A moment hierarchy for spins 3/2 on a rhombicosidodecahedron

All 60 sites have spin s = 3/2. H = Σ J Sᵢ·Sⱼ over 120 bonds:
J = 1 on the path 1–2–…–60, 1–3, 1–48, 1–60, 2–5, 2–46, 3–59, 4–6, 4–18, 5–8, 6–17, 7–9, 7–11, 8–45, 9–44, 10–12, 10–38, 11–14, 12–37, 13–15, 13–35, 14–17, 15–34, 16–18, 16–20, 19–21, 19–59, 20–23, 21–58, 22–24, 22–26, 23–34, 24–33, 25–27, 25–29, 26–57, 27–55, 28–30, 28–53, 29–32, 30–52, 31–36, 31–39, 32–36, 33–35, 37–39, 38–41, 40–42, 40–52, 41–44, 42–51, 43–45, 43–47, 46–48, 47–50, 49–54, 49–56, 50–54, 51–53, 55–57, 56–60, 58–60
It has 1.3×10³⁶ states and 120 site symmetries. Enclose its ground-state energy E₀.

Bounds are rounded outwards (lower ones down, upper ones up), and μ is rounded up. Gaps and percentages come from the printed bounds.

Luttinger–Tisza. The matrix J has det(x − J) = x⁶(x + 1)⁴(x − 1)⁴(x − 4)(x² − 5)⁴(x² + 3x + 1)⁸(x² − 5x + 5)³(x³ − x² − 7x + 4)⁵. Its lowest eigenvalue is about −2.6180 (8-fold), so J + μ ⪰ 0 for μ = 2.619. Then H + ½Σ μSᵢ² is a sum of squares, and E₀ ≥ −½Σ μ s(s+1) = −½(60×2.619×3.75) ≥ −294.64. With s² instead, unentangled states have ⟨H⟩ ≥ −176.79.

Or split H into solvable pieces and their symmetry images, and add up the minima. S(A) sums the spins on the sites A:
  0.5 S₁·S(48,60) ≥ −0.5×(3/2)×(3 + 1) = −3 [60 images]
  0.5 S(1,2,3)² ≥ 0.5×(1/2)×(3/2) = 0.375 [20 images]
Pairs in several pieces get their full J: 2×0.5 = 1 on 1–48 (and pairs equivalent by symmetry). Subtract the squares' s(s+1) terms, 30×3.75 = 112.5. So E₀ ≥ −60×3 + 20×0.375 − 112.5 = −285. Luttinger–Tisza's optimum would make 0.5 S(1,2,3)² ≈ 0.00, below its minimum.

Matrix-product states of spin 1 keeping 10, 30, 100 and 300 multiplets (540 s) certify E₀ ≤ −179.72, −191.07, −199.93 and −203.89. From below, minimize ⟨H⟩ over moments that obey ⟨O†O⟩ ≥ 0 for O in a growing span of operators, and two commutator conditions that any ground state meets. Quadratics are Sᵢ·Sⱼ, Sᵢ×Sⱼ and the symmetric traceless tensors SᵢᵃSⱼᵇ (also with i = j). Gaps are relative to the best trial energy, −203.89:
  the identity and the 60 spins, which is Luttinger–Tisza with the best μ (23 moments, <0.1 s): E₀ ≥ −294.53, gap 44%
  + quadratics on the 120 bonds (330 moments, 0.5 s): E₀ ≥ −227.28, gap 11%
  + quadratics on 360 pairs within distance 2 (1814 moments, 16 s): E₀ ≥ −225.91, gap 11%
  + ⟨[H, Sᵢ·Sⱼ×Sₖ]⟩ = 0 on connected sites (1814 moments, 14 s): no gain at this precision
  + ⟨[O†, [H, O]]⟩ ≥ 0 on bonds (1814 moments, 17 s): E₀ ≥ −225.82, gap 11%
So −3.764 ≤ E₀/60 ≤ −3.398. Entanglement gains at least −176.79 + 203.89 = 27.1, and the enclosure's width, 21.93, is 81% of that.

The quadratics gain 68.62 in reaching −225.91. That bound falls to −233.31 (11% of the gain lost) without Sᵢ·Sⱼ, falls to −279.95 (79% of the gain lost) without Sᵢ×Sⱼ and barely changes without the tensors.

Uncertified mean ⟨Sᵢ·Sⱼ⟩ in the last relaxation (trial state in brackets), for 810 of the 1770 pairs:
  distance 1: −1.44 (−1.34) on 60 pairs like 1–2, −2.33 (−2.06) on 60 pairs like 1–48
  distance 2: 0.68 (0.52) on 120 pairs like 1–4, 1.12 (1.06) on 60 pairs like 1–46, 0.70 (0.61) on 60 pairs like 1–49
  distance 3: −1.21 (−0.82) on 30 pairs like 1–6, −0.09 (−0.01) on 120 pairs like 1–8
  distance 4: 0.92 (0.57) on 120 pairs like 1–7
  distance 5: 0.40 (0.30) on 120 pairs like 1–10
  distance 6: −0.06 (−0.09) on 60 pairs like 1–12
The pieces' gap of 40% arises as the trial state's unrounded correlations give 0.5 S₁·S(48,60) ≈ −2.06 against −3 and 0.5 S(1,2,3)² ≈ 1.6 against 0.375.

With ⟨H⟩ at most the trial energy, quadratics and commutators certify that in any ground state ⟨Sᵢ·Sⱼ⟩, averaged over the 60 pairs like 1–2, is in [−1.65, −0.88], out of [−3.75, 2.25]. Likewise S(S+1) ≤ 425.5, so the total spin is at most 20.